A dilute three-dimensional Bose gas with a hard core and four repulsive steps

Spinless bosons fill space, with ħ = mass = 1 and a pair potential v(r) that is infinite for r < 0.1, 25 up to r = 0.2, 4 up to r = 0.7, 2.25 up to r = 0.8, 1 up to r = 1 and 0 beyond. We bound the ground-state energy per particle, e, in the thermodynamic limit, at the densities n = 0.00002, n = 2×10⁻⁸, n = 10⁻⁹ and n = 5×10⁻²⁰.

Bounds on e are rounded outwards (lower ones down, upper ones up), and the gaps between them come from the printed numbers. Each k² is rounded down.

Solve ∇²f = vf outwards, with sinh(κr)/r and cosh(κr)/r, κ = √v: κ = 5 gives f′/f = 5.820 at r = 0.2, κ = 2 gives f′/f = 0.9821 at r = 0.7, κ = 1.5 gives f′/f = 0.8754 at r = 0.8 and κ = 1 gives f′/f = 0.6363 at r = 1. Matching 1 − a/r gives the scattering length a = 0.6363/1.6363 = 0.3889. Energies marked * are in units of the dilute limit, 2πna.

Dyson's lemma. If −∇²f + vf = k²f has f > 0 and f′ ≥ 0 up to R, then integrating along rays in the other particles' Voronoi cells gives H ≥ k²X/2, where X counts the particles with a neighbour within R. The others form a packing, so their share is at most √2/(nR³) (Hales), and e ≥ k²(1 − share)/2.

From above, take such an f with f′(b) just above 0, scaled to 1 from b on. Its product over pairs has e = (n/2)∫g(v − ½∇²ln f) (Jackson–Feenberg). The bracket is nonnegative, and as f ≤ 1 the pair distribution obeys g ≤ f²/(1 − h)², with h = n∫(1 − f²). So e ≤ e₂/(1 − h)², where e₂ = (n/2)∫(f′² + vf²).

Quantity | n = 0.00002 | n = 2×10⁻⁸ | n = 10⁻⁹ | n = 5×10⁻²⁰
na³ | 1.18×10⁻⁶ | 1.18×10⁻⁹ | 5.88×10⁻¹¹ | 2.94×10⁻²¹
R | 51 | 530 | 1300 | 4.1×10⁶
k² | 0.00000891 | 7.84×10⁻⁹ | 5.31×10⁻¹⁰ | 1.69×10⁻²⁰
packed share | 0.533 | 0.475 | 0.6437 | 0.4104
e* ≥ | 0.0425 | 0.0421 | 0.0387 | 0.0407
b | 20 | 200 | 500 | 1.5×10⁶
h | 0.00790 | 0.000784 | 0.000245 | 1.10×10⁻⁷
e₂* | 1.0238 | 1.00234 | 1.00093 | 1.0000
e* ≤ | 1.0402 | 1.0040 | 1.0015 | 1.0001

Cells (Lieb–Yngvason). In Neumann cells of side ℓ, keep a share η of the kinetic energy, with gap Δ = ηπ²/(2ℓ²), and turn the rest into UX, with U = (1 − η)k²/2. In the constant state |0⟩ of p particles, let q be the chance that a pair is within R, and q₀ ≤ 1 its value without walls. Then ⟨X⟩ ≥ x = p(q/q₀)(1 − (1 − q₀)^(p−1)), and counting pairs gives ⟨X²⟩/⟨X⟩ ≤ w = min(p, p(p − 1)q[2 + (p − 2)(4q₀ + (p − 3)q)]/x). Since X ≥ X|0⟩⟨0|X/⟨X⟩, the cell's energy Eₚ is at least the smaller root of E² − (Δ + Uw)E + ΔUx, and E₁ = 0. If Eₚ ≥ μp − c up to a p at which Eₚ ≥ μp, superadditivity extends that to all p, and e ≥ μ − c/(nℓ³). The tables show a few p, and their x, w and Eₚ* use unrounded inputs.

n = 0.00002: ℓ = 53, R = 17, k² = 0.000247 and η = 0.34 give Δ* = 12.2, U* = 1.67 and q = 0.09360. Take μ* = 0.4093.
p | 2 | 6 | 10
x | 0.1872 | 2.132 | 4.996
w | 2.000 | 6.000 | 10.00
Eₚ* | 0.2493 | 2.166 | 4.108
Eₚ* − μ*p | −0.5693 | −0.2898 | 0.015
The worst of all p ≤ 10 is p = 2, so e* ≥ 0.4093 − 0.5693/2.97754, which certifies 0.218.

n = 2×10⁻⁸: ℓ = 700, R = 120, k² = 6.79×10⁻⁷ and η = 0.24 give Δ* = 49.5, U* = 5.28 and q = 0.01727. Take μ* = 0.7960.
p | 2 | 3 | 7 | 13 | 19
x | 0.03453 | 0.1025 | 0.6880 | 2.402 | 4.956
w | 2.000 | 2.107 | 2.917 | 5.414 | 9.688
Eₚ* | 0.1506 | 0.4451 | 2.899 | 9.097 | 15.14
Eₚ* − μ*p | −1.4414 | −1.9429 | −2.673 | −1.251 | 0.016
The worst of all p ≤ 19 is p = 7, so e* ≥ 0.7960 − 2.673/6.86, which certifies 0.406.

n = 10⁻⁹: ℓ = 2100, R = 320, k² = 3.56×10⁻⁸ and η = 0.18 give Δ* = 82.4, U* = 5.97 and q = 0.01241. Take μ* = 0.9904.
p | 2 | 4 | 9 | 18 | 27
x | 0.02482 | 0.1467 | 0.8485 | 3.379 | 7.274
w | 2.000 | 2.175 | 3.092 | 6.661 | 13.09
Eₚ* | 0.1297 | 0.7632 | 4.326 | 15.61 | 26.76
Eₚ* − μ*p | −1.8511 | −3.1984 | −4.5876 | −2.2172 | 0.0192
The worst of all p ≤ 27 is p = 9, so e* ≥ 0.9904 − 4.5876/9.261, which certifies 0.495.

n = 5×10⁻²⁰: ℓ = 1.5×10⁷, R = 450000, k² = 1.28×10⁻¹⁷ and η = 0.024 give Δ* = 4310, U* = 51.1 and q = 0.0001093. Take μ* = 1.825.
p | 2 | 85 | 171 | 429 | 686
x | 0.0002186 | 0.7769 | 3.148 | 19.60 | 49.43
w | 2.000 | 2.795 | 5.230 | 22.62 | 55.47
Eₚ* | 0.01092 | 38.78 | 156.9 | 957.7 | 2204
Eₚ* − μ*p | −3.63908 | −116.345 | −155.175 | 174.775 | 952.05
The worst of all p ≤ 686 is p = 171, so e* ≥ 1.825 − 155.175/168.75, which certifies 0.905.

Result | n = 0.00002 | n = 2×10⁻⁸ | n = 10⁻⁹ | n = 5×10⁻²⁰
e* ≥, cells reoptimized for Temple's Ux(Δ − Uw)/(Δ − Ux) | 0.186 | 0.366 | 0.476 | 0.898
best gap/upper bound | 79% | 60% | 51% | 9.5%